E⊗e Jahn–Teller model with split frequencies: bounds on ⟨b†b⟩

A doublet (σz = ±1, σ₊ = σ₋† = |↑⟩⟨↓|) couples to the two circular components a and b of an untruncated vibration. In units of a's quantum,
H = a†a + 1.25b†b + 0.2(aσ₊ + a†σ₋) + 0.2(b†σ₊ + bσ₋).
Enclose ⟨b†b⟩ in the lowest of the states that H connects to |0,0,↓⟩ (no quanta in a, none in b).

Bounds are rounded outwards (lower ones down, upper ones up), and pivots are rounded down. Widths come from the printed numbers.

aσ₊ annihilates |0,0,↓⟩, and b†σ₊ and a†σ₋ alternately generate |0,0,↓⟩, |0,1,↑⟩, |1,1,↓⟩, |1,2,↑⟩, |2,2,↓⟩, …. In this chain d(n) = ⟨n|H|n⟩ and β(n) = ⟨n−1|H|n⟩², counting sites from 0.
|j,j,↓⟩: d(2j) = j + 1.25j = 2.25j, β(2j) = 0.04j.
|j,j+1,↑⟩: d(2j+1) = 2.25j + 1.25, β(2j+1) = 0.04(j+1).
Thus d = 0, 1.25, 2.25, 3.5, 4.5, 5.75, 6.75, 8, … and β = 0, 0.04, 0.04, 0.08, 0.08, 0.12, 0.12, 0.16, ….

The lowest state is a trial state for H + εb†b, whose lowest level therefore obeys E(ε) ≤ E(0) + ε⟨b†b⟩. So E(0) is needed from above, and E(±ε) from below. The state ψ = (50, −8, 1) has Σψ² = 2565 and Σdψ² = 80 + 2.25 = 82.25, and the links subtract 2(400√0.04 + 8√0.04) ≥ 163.2, so ⟨H⟩ ≤ (82.25 − 163.2)/2565 ≤ −0.0315. Its own value of b†b, (64 + 1)/2565 ≈ 0.0253, is no bound.

For ε = 0.05, d(2j) = 2.3j and d(2j+1) = 2.3j + 1.3. For any weight q > 0, a link can lower the energy by at most qψ(n)² + (β/q)ψ(n−1)², by a completed square. So H ≥ diag R, with R(n) = d(n) − q(n) − β(n+1)/q(n+1) and q(0) = 0. The weights q(2j) = 1.6j and q(2j+1) = 1.6(j+1) give
R(2j) = 2.3j − 1.6j − 0.025 = 0.7j − 0.025,
R(2j+1) = 2.3j + 1.3 − 1.6(j+1) − 0.025 = 0.7j − 0.325.
Beyond site 3, R(n) ≥ R(5) = 1.075 ≥ x = −0.0306, so there the pivots of H − x, eliminated inwards by p(n) = d(n) − x − β(n+1)/p(n+1), are at least q(n). From q(4) = 3.2, rounding down:
p(3): 3.6306 − 0.08/3.2 → 3.6056
p(2): 2.3306 − 0.08/3.6056 → 2.3084
p(1): 1.3306 − 0.04/2.3084 → 1.3132
p(0): 0.0306 − 0.04/1.3132 → 0.0001
All are positive, so E(0.05) ≥ −0.0306.

For ε = −0.05, d(2j) = 2.2j and d(2j+1) = 2.2j + 1.2. The same q gives R(2j) = 0.6j − 0.025 and R(2j+1) = 0.6j − 0.425. Beyond site 3, R(n) ≥ R(5) = 0.775 ≥ x = −0.0331, and from q(4) = 3.2:
p(3): 3.4331 − 0.08/3.2 → 3.4081
p(2): 2.2331 − 0.08/3.4081 → 2.2096
p(1): 1.2331 − 0.04/2.2096 → 1.2149
p(0): 0.0331 − 0.04/1.2149 → 0.0001
So E(−0.05) ≥ −0.0331.

Hence ⟨b†b⟩ ≥ (−0.0306 + 0.0315)/0.05 = 0.018 and ⟨b†b⟩ ≤ (−0.0315 + 0.0331)/0.05 = 0.032. With more digits in the energies, and ⟨b†b⟩ ≈ 0.0246 as the scale:
last site kept | ε | lower | upper | width/⟨b†b⟩
1 | ±0.1 | 0.016 | 0.033 | 0.69
1 | ±0.01 | −0.04 | 0.09 | 5.3
1 | ±0.001 | −0.59 | 0.64 | 50
3 | ±0.1 | 0.0228 | 0.0267 | 0.16
3 | ±0.01 | 0.02442 | 0.02481 | 0.016
3 | ±0.001 | 0.024566 | 0.024666 | 0.0041
5 | ±0.1 | 0.0228 | 0.0267 | 0.16
5 | ±0.01 | 0.02442 | 0.02481 | 0.016
5 | ±0.001 | 0.024597 | 0.024635 | 0.0015

The curvature −E″(0) ≈ 0.038 adds about 0.038|ε| to the width at small ε, while errors in the energies are divided by |ε|. From the row with last site 5 and ε = ±0.001, 0.024597 ≤ ⟨b†b⟩ ≤ 0.024635.